C–H stretches of dimethylamine with 2 quanta

In dimethylamine (SMILES CNC), take 3 C–H bonds that share their C atom, namely those of one CH₃ group, and no other motion. With Δrᵢ a bond's extension and Morse parameters a = (1.94, 1.95, 2.01) Å⁻¹, let xᵢ = aᵢΔrᵢ ∈ ℝ, pᵢ = −i∂/∂xᵢ and yᵢ = 1 − exp(−xᵢ). Masses, angles and B3LYP/def2-SVP force constants, rounded, give in cm⁻¹

H = 68.2p₁² + 68.9p₂² + 73.3p₃² − 3.14p₁p₂ − 3.35p₁p₃ − 3.19p₂p₃ + 35200y₁² + 34200y₂² + 29500y₃² + 330y₁y₂ + 570y₁y₃ + 740y₂y₃.

With eigenvalues E₀ ≤ E₁ ≤ … counted by multiplicity, enclose the cluster E₄ to E₉, in which the bonds share 2 quanta. All claims are about this model, not about experiment.

Bounds, including derived ones and the highest Ritz value, are rounded outwards (lower ones down, upper ones up), and the fraction paid for each cross term is rounded up. Percentages come from the printed numbers.

Uncoupled, the Morse levels are 3098.800(v + ½) − 68.2(v + ½)² for bond 1, 3070.101(v + ½) − 68.9(v + ½)² for bond 2 and 2940.986(v + ½) − 73.3(v + ½)² for bond 3. In products of those states the cluster's diagonal energies are 10293.5 for |200⟩; 10400.7 for |110⟩; 10263.7 for |101⟩; 10232.3 for |020⟩; 10234.2 for |011⟩; 9948.3 for |002⟩. Moving one quantum gives elements such as ⟨200|H|110⟩ = −35.6, ⟨200|H|101⟩ = −28.4, ⟨110|H|101⟩ = −15.1, ⟨110|H|011⟩ = −20.8 and ⟨101|H|011⟩ = −26.1; for harmonic bonds 1 and 2 with a single quantum it would be −1.57·22.50 + 165/22.50 = −28.0, where 22.50 is the geometric mean of √(35200/68.2) and √(34200/68.9). The eigenvalues of this block are the usual local-mode estimate, and are not bounds.

To count levels, pay for each cross term out of its two squares (2|ab| ≤ a² + b²). That leaves (0.953, 0.954, 0.953) of the pᵢ² terms and (0.986, 0.983, 0.979) of the yᵢ² terms, so H is at least a sum of Morse oscillators with levels 3003.851(v + ½) − 64.9946(v + ½)² for bond 1, 2973.060(v + ½) − 65.7306(v + ½)² for bond 2 and 2840.735(v + ½) − 69.8549(v + ½)² for bond 3. It gives E₄ ≥ 9621, which is 320 too low. But it has just 10 states with at most 2 quanta, and the lowest of the others, |003⟩, proves E₁₀ ≥ 12042.6.

That is 1623 above the highest Ritz value in those 10 products, 10419.40, so Temple's inequality, with that Ritz vector's variance, gives E₉ ≥ 10411.73. For the other levels it would divide by spacings inside the cluster. Lehmann's method needs only the outer gap: if (H − λ)(H − 12042.6) is negative on a j-dimensional space, then E_(10−j) > λ. The table gives the distance between Lehmann's and Ritz's bounds before rounding, for three levels and for the widest in the cluster, which is also given relative to the cluster's spread of 476.

quanta in the basis | functions | E₀ | E₄ | E₉ | widest | widest/spread | time
≤ 2 | 10 | 0.083 | 7.8 | 7.6 | 13 | 2.7% | 40 ms
≤ 4 | 35 | 0.00082 | 1.1 | 0.95 | 1.8 | 0.38% | 70 ms
≤ 6 | 84 | 1.7×10⁻⁵ | 0.024 | 0.018 | 0.025 | 0.0053% | 100 ms
≤ 8 | 165 | 9.3×10⁻⁷ | 0.0010 | 0.00051 | 0.0010 | 0.00021% | 400 ms

The best enclosures are 4502.11344 ≤ E₀ ≤ 4502.11345 and the following. The last column is the Ritz state's weight on products with all quanta in one bond, uncertified.

level | enclosure | block's eigenvalue | which is | weight
E₄ | [9941.0459, 9941.0471] | 9943.92 | too high | 0.98
E₅ | [10193.0545, 10193.0554] | 10196.58 | too high | 0.41
E₆ | [10237.7855, 10237.7863] | 10240.39 | too high | 0.60
E₇ | [10259.9907, 10259.9914] | 10262.48 | too high | 0.37
E₈ | [10308.1893, 10308.1900] | 10310.15 | too high | 0.53
E₉ | [10417.1959, 10417.1965] | 10419.20 | too high | 0.10

The same calculation encloses the lower clusters. The lowest 3 levels of a cluster span [188.89, 188.90] with 1 quantum and [296.73, 296.75] with 2. So for these C–H bonds the span provably grows from 1 to 2 quanta.

Gaps and ratios use the printed bounds unless stated. Intermediate decimals and uncertified values are each rounded from full precision.